Where Temple's bound loses for ¹A₁, ³A₁ and ³E in two electrons on charges 1/2, 1, 1/2, 1/2 and 1/2 (centred tetrahedron, R = 3 bohr)

Two electrons move in the continuum around fixed point charges: X(2), X(3), X(4) and X(5) form a regular tetrahedron, at a distance R from X(1) at its centre, where R = 3. In atomic units Ĥ = h₁ + h₂ + 1/r₁₂, with h = −∇²/2 − (1/2)/r_X(1) − 1/r_X(2) − (1/2)/r_X(3) − (1/2)/r_X(4) − (1/2)/r_X(5). Energies omit the Coulomb energy among the centres, 3·(1/4)/3 + (1/2)/3 + 3·(1/4)/4.899 + 3·(1/2)/4.899 ≈ 0.876. The point group is C3v, with X(1) at (0, 0, 0.50), X(2) at (0, 0, −2.50) and X(3) at (2.83, 0, 1.50) and the others placed by symmetry. In each of the sectors ¹A₁ (totally symmetric), ³A₁ and ³E (transforming like x), the levels are E₀ ≤ E₁ ≤ …, with each multiplet counted once. How is a trial function's residual spread over kinetic energy, and what does weighting it gain?

Bounds are rounded outwards (lower ones and ρ down, upper ones up), and gaps and percentages come from the printed numbers. Gaps, w and w·m are rounded up, and shares of ‖r‖² down.

Certified lower bounds on the levels of h include −1.0141 (1a₁), −0.8159 (2a₁), −0.6448 (1e), −0.5201 (3a₁), −0.4639 (4a₁) and −0.4613 (2e). Their sums bound the levels of Ĥ, as the repulsion is positive. Bazley's projection, 1/r₁₂ ≥ (Q r₁₂ Q)⁻¹ with Q spanned by the pairs of 31 orbitals, restores part of it:

sector | some low configurations without repulsion | Bazley's E₀ ≥ | Bazley's E₁ ≥
¹A₁ | (1a₁)² −2.0282, 1a₁ 2a₁ −1.8300, (2a₁)² −1.6318 | −1.6459 | −1.4273
³A₁ | 1a₁ 2a₁ −1.8300, 1a₁ 3a₁ −1.5342, 1a₁ 4a₁ −1.4780 | −1.5746 | −1.3164
³E | 1a₁ 1e −1.6589, 1a₁ 2e −1.4754, 2a₁ 1e −1.4607 | −1.4275 | −1.2526

For a normalized ψ of K symmetrized correlated Gaussians, λ = ⟨Ĥ⟩ is an upper bound and r = (Ĥ − λ)ψ is the residual. If λ < ρ ≤ E₁, then (Ĥ − E₀)(Ĥ − ρ) ≥ 0, which gives Temple's E₀ ≥ λ − ‖r‖²/(ρ − λ). Even with half its kinetic energy, h is certified to stay above −1.71. So with T the electrons' kinetic energy and any s > 0, Ĥ + c ≥ (T + s)/2 for c = 3.42 + s/2. Dividing the product by Ĥ + c discounts the residual's short wavelengths, and gives the weighted bound E₀ ≥ λ − μ(ρ + c)/(ρ − λ) for a certified μ ≥ 2⟨r|(T + s)⁻¹|r⟩. Both norms are rounded up far enough to cover the rounding of λ.

Both norms come from m(t) = ⟨r|exp(−tT)|r⟩, in which kinetic energies above about 1/t are damped: ‖r‖² = m(0), and μ must be at least 2∫exp(−st)m(t)dt over t > 0. That integrand is convex, so trapezoids overestimate it, and any μ ≥ Σ w·m will do. The weight w is exp(−st) times the lengths of the intervals beside t, with 2/s for the unbounded one. Each sector's first table has m for several bases, and that sum for the largest, all rounded up. Its second compares some smaller bases' gaps with their error, estimated by the height δ of their λ above the best one.

¹A₁ has ρ = −1.428, s = 1 and c = 3.92:

t | m, K = 8 | m, K = 32 | m, K = 128 | w | w·m
0 | 0.180 | 0.0475 | 0.00992 | 0.000100 | 9.92×10⁻⁷
0.0001 | not computed | not computed | 0.00112 | 0.000500 | 5.60×10⁻⁷
0.0005 | not computed | not computed | 0.000421 | 0.00190 | 8.00×10⁻⁷
0.002 | not computed | 0.00745 | 0.000165 | 0.00949 | 1.57×10⁻⁶
0.01 | 0.0458 | 0.00307 | 5.66×10⁻⁵ | 0.0476 | 2.70×10⁻⁶
0.05 | 0.0183 | 0.000891 | 1.81×10⁻⁵ | 0.181 | 3.28×10⁻⁶
0.2 | 0.00606 | 0.000255 | 5.04×10⁻⁶ | 0.778 | 3.93×10⁻⁶
1 | 0.000857 | 3.23×10⁻⁵ | 5.03×10⁻⁷ | 1.04 | 5.24×10⁻⁷

The sum is at most 1.44×10⁻⁵. With μ = 1.44×10⁻⁵ and λ = −1.636941 the gap is 1.44×10⁻⁵·2.492/0.208941 ≤ 0.000172, against Temple's 0.00992/0.208941 ≤ 0.0475. So E₀ ∈ [−1.637113, −1.636941].

K | λ | δ | ‖r‖² | μ | Temple gap/δ | weighted gap/δ
1 | −1.532 | 0.105 | 0.315 | 0.132 | 29 | 30
2 | −1.594 | 0.0429 | 0.329 | 0.0625 | 46 | 22
4 | −1.615 | 0.0219 | 0.262 | 0.0341 | 64 | 21
16 | −1.6352 | 0.00174 | 0.106 | 0.00354 | 294 | 24

³A₁ has ρ = −1.317, s = 1 and c = 3.92:

t | m, K = 8 | m, K = 32 | m, K = 128 | w | w·m
0 | 0.167 | 0.0526 | 0.00819 | 0.000100 | 8.19×10⁻⁷
0.0001 | not computed | not computed | 0.000799 | 0.000500 | 4.00×10⁻⁷
0.0005 | not computed | 0.0121 | 0.000242 | 0.00190 | 4.60×10⁻⁷
0.002 | 0.0712 | 0.00518 | 7.94×10⁻⁵ | 0.00949 | 7.54×10⁻⁷
0.01 | 0.0297 | 0.00176 | 2.59×10⁻⁵ | 0.0476 | 1.24×10⁻⁶
0.05 | 0.0122 | 0.000510 | 7.43×10⁻⁶ | 0.181 | 1.35×10⁻⁶
0.2 | 0.00410 | 0.000173 | 1.77×10⁻⁶ | 0.778 | 1.38×10⁻⁶
1 | 0.000595 | 2.20×10⁻⁵ | 1.61×10⁻⁷ | 1.04 | 1.68×10⁻⁷

The sum is at most 6.58×10⁻⁶. With μ = 6.58×10⁻⁶ and λ = −1.5702728 the gap is 6.58×10⁻⁶·2.603/0.2532728 ≤ 0.0000677, against Temple's 0.00819/0.2532728 ≤ 0.0324. So E₀ ∈ [−1.5703405, −1.5702728].

K | λ | δ | ‖r‖² | μ | Temple gap/δ | weighted gap/δ
2 | −1.535 | 0.0353 | 0.345 | 0.0503 | 45 | 17
4 | −1.554 | 0.0163 | 0.247 | 0.0229 | 64 | 15
8 | −1.5654 | 0.00487 | 0.167 | 0.00845 | 138 | 18
16 | −1.5690 | 0.00127 | 0.108 | 0.00242 | 337 | 20
32 | −1.57007 | 0.000203 | 0.0526 | 0.000432 | 1024 | 22

³E has ρ = −1.253, s = 1 and c = 3.92:

t | m, K = 8 | m, K = 32 | m, K = 128 | w | w·m
0 | 0.151 | 0.0447 | 0.00965 | 0.000100 | 9.65×10⁻⁷
0.0001 | not computed | not computed | 0.00137 | 0.000500 | 6.85×10⁻⁷
0.0005 | not computed | not computed | 0.000508 | 0.00190 | 9.66×10⁻⁷
0.002 | not computed | 0.00539 | 0.000187 | 0.00949 | 1.78×10⁻⁶
0.01 | 0.0350 | 0.00207 | 6.02×10⁻⁵ | 0.0476 | 2.87×10⁻⁶
0.05 | 0.0133 | 0.000781 | 2.11×10⁻⁵ | 0.181 | 3.82×10⁻⁶
0.2 | 0.00493 | 0.000284 | 6.81×10⁻⁶ | 0.778 | 5.30×10⁻⁶
1 | 0.000943 | 3.91×10⁻⁵ | 7.80×10⁻⁷ | 1.04 | 8.12×10⁻⁷

The sum is at most 1.72×10⁻⁵. With μ = 1.72×10⁻⁵ and λ = −1.423559 the gap is 1.72×10⁻⁵·2.667/0.170559 ≤ 0.000269, against Temple's 0.00965/0.170559 ≤ 0.0566. So E₀ ∈ [−1.423828, −1.423559].

K | λ | δ | ‖r‖² | μ | Temple gap/δ | weighted gap/δ
1 | −1.318 | 0.106 | 0.217 | 0.106 | 31 | 41
2 | −1.381 | 0.0426 | 0.281 | 0.0543 | 52 | 27
4 | −1.405 | 0.0186 | 0.217 | 0.0239 | 77 | 23
16 | −1.4221 | 0.00146 | 0.0949 | 0.00264 | 384 | 29

At most 2.72 m(t) of ‖r‖² can lie at kinetic energies T < 1/t, so the rest lies higher. That share is shown for the largest basis, using a lower bound on its ‖r‖². The table also gives the factors by which the error and the two norms fall as K grows, and the enclosure's width relative to the ionization energy (the ion's ground energy, from a separate trial function, less this level's upper bound: −1.014 + 1.636 = 0.622 for ¹A₁, −1.014 + 1.570 = 0.556 for ³A₁, −1.014 + 1.423 = 0.409 for ³E).

sector | share of ‖r‖² | K | δ falls by | μ by | ‖r‖² by | width | seconds for the largest basis
¹A₁ | 1 − 2.72·0.000421/0.00990 ≥ 88% at T > 2000 | 2 → 16 | 25 | 18 | 3.1 | 0.028% | 54
³A₁ | 1 − 2.72·0.000799/0.00818 ≥ 73% at T > 10000 | 8 → 32 | 24 | 20 | 3.2 | 0.012% | 68
³E | 1 − 2.72·0.000508/0.00964 ≥ 85% at T > 2000 | 2 → 16 | 29 | 21 | 3.0 | 0.066% | 68